The spinless Salpeter equation for a particle of mass 1 in the Yukawa potential

In the continuum in three dimensions (ħ = c = 1), H = √(p² + 1) + V(r), with V = −0.45e^(−0.005r)/r. Bound the lowest level E for ℓ = 0, 1 and 2. Gaps are relative to the binding energy below 1.

Bounds are rounded outwards (lower ones down, upper ones up). Gaps and other percentages come from the printed numbers.

Two local substitutes for the root give lower bounds. One is Herbst's inequality, which in the sector ℓ is |p| ≥ C/r with C = 2Γ(ℓ/2 + 1)²/Γ(ℓ/2 + ½)². It's applied after √(p² + 1) ≥ s|p| + √(1 − s²) for any s in [0, 1]. The other uses that the square root is operator monotone: for any φ(r), 1 + p² ≥ M = 1 + φ′ + (2ℓ + 2)φ/r − φ², so H ≥ V + √M if M ≥ 0. From above, the root lies below each tangent (1 + p² + μ²)/(2μ), which gives a Schrödinger operator, and Ritz's method can take it exactly in momentum space. All bounds are proved in interval arithmetic. Brackets show the gap to the best bound on the other side.

For ℓ = 0, where the binding energy is about 0.126 (uncertified):
- With C = 2/π and s = 0.71, V + 0.71C/r ≥ 0, with its minimum at r → ∞, and the mass adds about 0.7042, so E ≥ 0.704 (136%).
- φ = 0.284/r + 0.5293 gives M = 0.203344/r² + 0.7579576/r + 0.71984151 and E ≥ 0.848 (21%), tightest at r ≈ 0.47 and ∞.
- φ = 0.28206/r + 0.5277 + 0.037/(10 + r) gives M = 0.2025021564/r² + 0.757713876/r + 0.72153271 + 0.05312756/(r(10 + r)) − 0.0390498/(10 + r) − 0.038369/(10 + r)² and E ≥ 0.849 (21%), tightest at r ≈ 1.2 and ∞.
- φ = 0.282056/r + 0.5275 + 0.03577/(10 + r) + 0.000348r e^(−0.1r) gives M = 0.202500412864/r² + 0.75743092/r + 0.72174375 + 0.000847689024e^(−0.1r) − 0.00040194r e^(−0.1r) − 0.000000121104r²e^(−0.2r) + 0.05136171376/(r(10 + r)) − 0.03773735/(10 + r) − 0.00002489592r e^(−0.1r)/(10 + r) − 0.0370494929/(10 + r)² and E ≥ 0.849 (21%), tightest at r ≈ 0.21 and 2.3.
- The best φ solves a Klein–Gordon problem: a validated node count shows 1 + p² ≥ max(0.849 − V, 0)², so E ≥ 0.849 (21%).
- The nonrelativistic tangent μ = 1 adds 1 to the level of p²/2 + V, at most −0.0990, so E ≤ 0.901 (41%).
- The tangent μ = 1.12 adds about 1.0064 to the level of p²/2.24 + V, at most −0.1111, so E ≤ 0.896 (37%).
- The radial function e^(−0.62r) has ⟨V⟩ = −238328/861125 ≈ −0.2768 and ⟨p²⟩ = 0.3844, so Jensen's inequality would put its kinetic term below 1.1767. Its momentum density, ∝ p²/(p² + 0.3844)⁴, gives about 1.1594, so E ≤ 0.883 (27%).
- Polynomials of 4, 6 and 8 terms times e^(−1.2r) give E ≤ 0.87835, 0.87563 and 0.87501 (1.2 s).
So 0.849 ≤ E ≤ 0.87501, a gap of 21%. The last Ritz step gained 2.4% of that.

For ℓ = 1, where the binding energy is about 0.0239 (uncertified):
- With C = π/2 and s = 0.29, V + 0.29C/r ≥ 0, with its minimum at r → ∞, and the mass adds about 0.95703, so E ≥ 0.9570 (80%).
- φ = 1.5/r gives M = 2.25/r² + 1 and E ≥ 0.9561 (84%), tightest at r ≈ 4.8.
- φ = 0.145/r + 0.219r/√(1 + r²) gives M = 0.413975/r² + 1 + 1.03149/√(1 + r²) − 0.047961r²/(1 + r²) − 0.219r²/(1 + r²)^(3/2) and E ≥ 0.97569 (1.8%), tightest at r ≈ 6.9 and ∞.
- φ = 0.15/r + 0.209r/√(1 + r²) + 0.00184r e^(−0.05r) gives M = 0.4275/r² + 1 + 0.008648e^(−0.05r) − 0.000092r e^(−0.05r) − 0.0000033856r²e^(−0.1r) + 0.9823/√(1 + r²) − 0.00076912r²e^(−0.05r)/√(1 + r²) − 0.043681r²/(1 + r²) − 0.209r²/(1 + r²)^(3/2) and E ≥ 0.976021 (0.40%), tightest at r ≈ 5.9 and 17.
- The best φ gives E ≥ 0.976093 (0.094%).
- The nonrelativistic tangent μ = 1 adds 1 to the level of p²/2 + V, at most −0.0231236, so E ≤ 0.976877 (3.3%).
- The tangent μ = 1.026 adds about 1.0003294 to the level of p²/2.052 + V, at most −0.0237802, so E ≤ 0.976550 (1.9%).
- The radial function r e^(−0.24r) has ⟨V⟩ ≈ −0.0518074 and ⟨p²⟩ = 0.0576, so Jensen's inequality would put its kinetic term below 1.0283969. Its momentum density, ∝ p⁴/(p² + 0.0576)⁶, gives about 1.0279615, so E ≤ 0.976155 (0.26%).
- Polynomials of 4, 6 and 8 terms times r e^(−0.4r) give E ≤ 0.9761897, 0.9761182 and 0.9761155 (1.4 s).
So 0.976093 ≤ E ≤ 0.9761155, a gap of 0.094%. The last Ritz step gained 12% of that.

For ℓ = 2, where the binding energy is about 0.00924 (uncertified):
- With C = 8/π and s = 0.18, V + 0.18C/r ≥ 0, with its minimum at r → ∞, and the mass adds about 0.983667, so E ≥ 0.98366 (77%).
- φ = 2.5/r gives M = 6.25/r² + 1 and E ≥ 0.98584 (53%), tightest at r ≈ 14.
- φ = 0.34/r + 0.137r/√(25 + r²) gives M = 1.5844/r² + 1 + 0.86584/√(25 + r²) − 0.018769r²/(25 + r²) − 0.137r²/(25 + r²)^(3/2) and E ≥ 0.99054 (2.4%), tightest at r ≈ 16.
- φ = 0.328/r + 0.129r/√(25 + r²) + 0.000761r e^(−0.02r) gives M = 1.532416/r² + 1 + 0.004827784e^(−0.02r) − 0.00001522r e^(−0.02r) − 0.000000579121r²e^(−0.04r) + 0.818376/√(25 + r²) − 0.000196338r²e^(−0.02r)/√(25 + r²) − 0.016641r²/(25 + r²) − 0.129r²/(25 + r²)^(3/2) and E ≥ 0.9907517 (0.098%), tightest at r ≈ 16.
- The best φ gives E ≥ 0.99076020 (0.0060%).
- The nonrelativistic tangent μ = 1 adds 1 to the level of p²/2 + V, at most −0.009125995, so E ≤ 0.99087401 (1.2%).
- The tangent μ = 1.011 adds about 1.000059842 to the level of p²/2.022 + V, at most −0.009248426, so E ≤ 0.99081142 (0.55%).
- The radial function r² e^(−0.15r) has ⟨V⟩ ≈ −0.020375628 and ⟨p²⟩ = 0.0225, so Jensen's inequality would put its kinetic term below 1.011187421. Its momentum density, ∝ p⁶/(p² + 0.0225)⁸, gives about 1.011140291, so E ≤ 0.99076467 (0.048%).
- Polynomials of 4, 6 and 8 terms times r² e^(−0.25r) give E ≤ 0.99079401, 0.99076157 and 0.99076075 (1.3 s).
So 0.99076020 ≤ E ≤ 0.99076075, a gap of 0.0060%.

The step from ℓ = 0 to ℓ = 1 is therefore between 0.101 and 0.128.